Ground state of a quantum graph with one independent loop and six Dirichlet ends

The wires are AB, AE, BC, BD, CE, CF, EG, FH, FI, HK, IJ, KL, AO, GO, GO, HO, IO, KO of length 1. On each, the Hamiltonian is −d²/dx². At an end marked O, ψ = 0. At the vertices A to L, ψ is continuous and its outgoing slopes add up to zero. Bound the lowest level λ₁.

Bounds are rounded outwards (lower ones down, upper ones up), and the tabulated energies are rounded up. Gaps come from the printed bounds.

The total length is 18, and cutting BD, IJ or KL would isolate a part from O, so rearrangement onto an interval with one free end gives λ₁ ≥ π²/1296 ≥ 0.00761.

The torsion function w solves −w″ = 1. Its vertex values, named after the vertices, obey Σ(own − neighbour's)/ℓ = Σℓ/2, summed over a vertex's wires, of lengths ℓ:

6A − 2B − 2E = 3
−2A + 6B − 2C − 2D = 3
−2B + 6C − 2E − 2F = 3
−2B + 2D = 1
−2A − 2C + 6E − 2G = 3
−2C + 6F − 2H − 2I = 3
−2E + 6G = 3
−2F + 6H − 2K = 3
−2F + 6I − 2J = 3
−2I + 2J = 1
−2H + 6K − 2L = 3
−2K + 2L = 1

So (A, B, C, D, E, F, G, H, I, J, K, L) = (1623, 2388, 2233, 2618, 1791, 1830, 827, 1192, 1375, 1605, 1056, 1286)/460.

wire | ℓ | w, with x from the first end | maximum | ∫w | ∫w²
AB | 1 | 1623/460 + 199x/92 − x²/2 | 5.191 at B | 4.443 | 19.97
AE | 1 | 1623/460 + 199x/230 − x²/2 | 3.903 at x = 199/230 | 3.794 | 14.41
BC | 1 | 597/115 + 15x/92 − x²/2 | 5.205 at x = 15/92 | 5.106 | 26.08
BD | 1 | 597/115 + x − x²/2 | 5.691 at D | 5.525 | 30.54
CE | 1 | 2233/460 − 53x/115 − x²/2 | 4.854 at C | 4.457 | 19.95
CF | 1 | 2233/460 − 173x/460 − x²/2 | 4.854 at C | 4.500 | 20.31
EG | 1 | 1791/460 − 367x/230 − x²/2 | 3.893 at E | 2.929 | 8.95
FH | 1 | 183/46 − 102x/115 − x²/2 | 183/46 at F | 3.368 | 11.51
FI | 1 | 183/46 − 45x/92 − x²/2 | 183/46 at F | 3.567 | 12.81
HK | 1 | 298/115 + 47x/230 − x²/2 | 2.612 at x = 47/230 | 2.527 | 6.39
IJ | 1 | 275/92 + x − x²/2 | 3.489 at J | 3.322 | 11.06
KL | 1 | 264/115 + x − x²/2 | 2.796 at L | 2.629 | 6.93
AO | 1 | 1623/460 − 1393x/460 − x²/2 | 3.528 at A | 1.847 | 4.45
GO | 1 | 827/460 − 597x/460 − x²/2 | 1.798 at G | 0.982 | 1.24
GO | 1 | 827/460 − 597x/460 − x²/2 | 1.798 at G | 0.982 | 1.24
HO | 1 | 298/115 − 481x/230 − x²/2 | 2.591 at H | 1.379 | 2.46
IO | 1 | 275/92 − 229x/92 − x²/2 | 2.989 at I | 1.578 | 3.24
KO | 1 | 264/115 − 413x/230 − x²/2 | 2.296 at K | 1.231 | 1.96

For a positive function, the least value of −w″/w is a lower bound (Barta), so λ₁ ≥ 1/max w ≥ 0.1757. As a trial state, w gives λ₁ ≤ ∫w/∫w² ≈ 54.17/203.5, at most 0.2662.

Grounding one more vertex (ψ = 0 there) gives a lowest level of at most λ₂. The new torsion function peaks at 3.165 for A, 2.815 for B, 7/3 for C, 3.395 for D, 3.455 for E, 41/10 for F, 5.134 for G, 5.155 for H, 5.103 for I, 5.418 for J, 11/2 for K and 5.602 for L. With C grounded it has A = 26/17, B = 30/17, D = 77/34, E = 45/34, F = 5/3, G = 16/17, H = 5/3, I = 11/6, J = 7/3, K = 11/6, L = 7/3 and peaks at J and at L, so Barta gives λ₂ ≥ 0.428.

The energy of w is 54.17/203.5 ≈ 0.2662, and its variance is 18/203.5 − 0.2662² ≈ 0.0176. Temple's bound is 0.2662 − 0.0176/(0.428 − 0.2662), so λ₁ ≥ 0.1574, no better than Barta's 0.1757. Each further step solves −v″ = w and replaces w by v. The table gives its energy and variance, and Temple's bound both with λ₂ ≥ 0.428 and with λ₂ ≥ 0.571, which an exact count of levels proves.

step | upper | variance | lower, with 0.428 | with 0.571 | smaller gap/upper | time so far
1 | 0.2662 | 0.0176 | 0.1574 | 0.2084 | 22% | <1 ms
2 | 0.25406 | 0.000749 | 0.2497 | 0.2516 | 0.97% | 4 ms
3 | 0.25241 | 0.000123 | 0.25170 | 0.25202 | 0.15% | 8 ms
4 | 0.25210793 | 2.303×10⁻⁵ | 0.251976 | 0.252035 | 0.029% | 10 ms